Weighted Anderson clusters for the spin-3/2 Heisenberg J₁–J₄ chain

Each site n ∈ ℤ has a spin Sₙ of length 3/2 (ħ = 1), and

H = Σₙ [Sₙ·Sₙ₊₁ + Sₙ·Sₙ₊₄].

Bound the ground-state energy per site, e, by sharing each coupling among its copies in a finite cluster, equally and then optimally.

Gaps come from the printed, rounded bounds.

If the translates of K add up to H, then e is at least K's lowest level. All bounds are verified and rounded outwards. On S₁…S₅, equal shares give

K = (1/4) (S₁·S₂ + S₂·S₃ + S₃·S₄ + S₄·S₅) + S₁·S₅.

The lowest sectors of K begin at −5.497 for total spin ½ (20 multiplets), −5.384 for 3/2 (34), −4.780 for 5/2 (36) and −3.940 for 7/2 (30). So e ≥ −5.497.

The lowest multiplet has ⟨S₁·S₂⟩ = −1.86, ⟨S₂·S₃⟩ = −2.46, ⟨S₃·S₄⟩ = −2.46 and ⟨S₄·S₅⟩ = −1.86. To first order, moving part of a positive coupling to a copy with a higher mean raises the level. Optimizing and rounding gives

K = 0.35 S₁·S₂ + 0.15 S₂·S₃ + 0.15 S₃·S₄ + 0.35 S₄·S₅ + S₁·S₅.

The lowest sectors of K begin at −5.408 for total spin ½, −5.167 for 3/2, −4.788 for 5/2 and −4.265 for 7/2. So e ≥ −5.408. This cluster's −5.400 in the table below uses the shares before rounding.

Matrix-product states of bond dimension χ give e ≤ −3.840 (χ = 2), −4.017 (χ = 4), −4.173 (χ = 8), −4.300 (χ = 16), −4.343 (χ = 32) and −4.361 (χ = 48). The table has each cluster's lower bound with equal shares, that level's total spin, and the bound with optimized shares. A gap is the distance to −4.361 as a fraction of |e| ≈ 4.361.

cluster | states | equal shares | total spin | gap | optimized | gap | time
S₁…S₅ | 1024 | −5.497 | ½ | 26% | −5.400 | 24% | 0.02 s
S₁…S₆ | 4096 | −5.209 | 0 | 19% | −5.105 | 17% | 0.1 s
S₁…S₇ | 16384 | −5.059 | ½ | 16% | −5.029 | 15% | 0.5 s

So −5.029 ≤ e ≤ −4.361. The lower bound comes from the row S₁…S₇, whose shares are listed below. On S₁…S₆ optimizing gains 0.104. With the rest kept equal, reweighting Sₙ·Sₙ₊₁ alone recovers over 99.9% of the unrounded gain; Sₙ·Sₙ₊₄ alone, under 0.1%.

On S₁…S₇, the rounded shares below, listed from left to right, prove e ≥ −5.029. At the optimum, some state of the lowest level gives all copies of a term one mean. The means are uncertified.

term | copies' means at equal shares | new shares | common mean at the optimum | trial state
Sₙ·Sₙ₊₁ | −2.54, −1.78, −1.83, −1.83, −1.78, −2.54 | 0.135, 0.158, 0.207, 0.207, 0.158, 0.135 | −1.821 | −1.852
Sₙ·Sₙ₊₄ | −2.99, −3.04, −2.99 | 0.334, 0.332, 0.334 | −3.207 | −2.510

With coupling J on Sₙ·Sₙ₊₄, the cluster S₁…S₅ has these rounded best shares. The upper bounds use χ ≤ 16.

J | equal-share bound | shares of Sₙ·Sₙ₊₁ | e ≥ | e ≤
0.25 | −3.109 | 0.25, 0.25, 0.25, 0.25 | −3.109 | −2.742
0.5 | −3.879 | 0.31, 0.19, 0.19, 0.31 | −3.820 | −3.159
1.5 | −7.230 | 0.35, 0.15, 0.15, 0.35 | −7.074 | −5.553
2 | −9.086 | 0.38, 0.12, 0.12, 0.38 | −8.786 | −6.824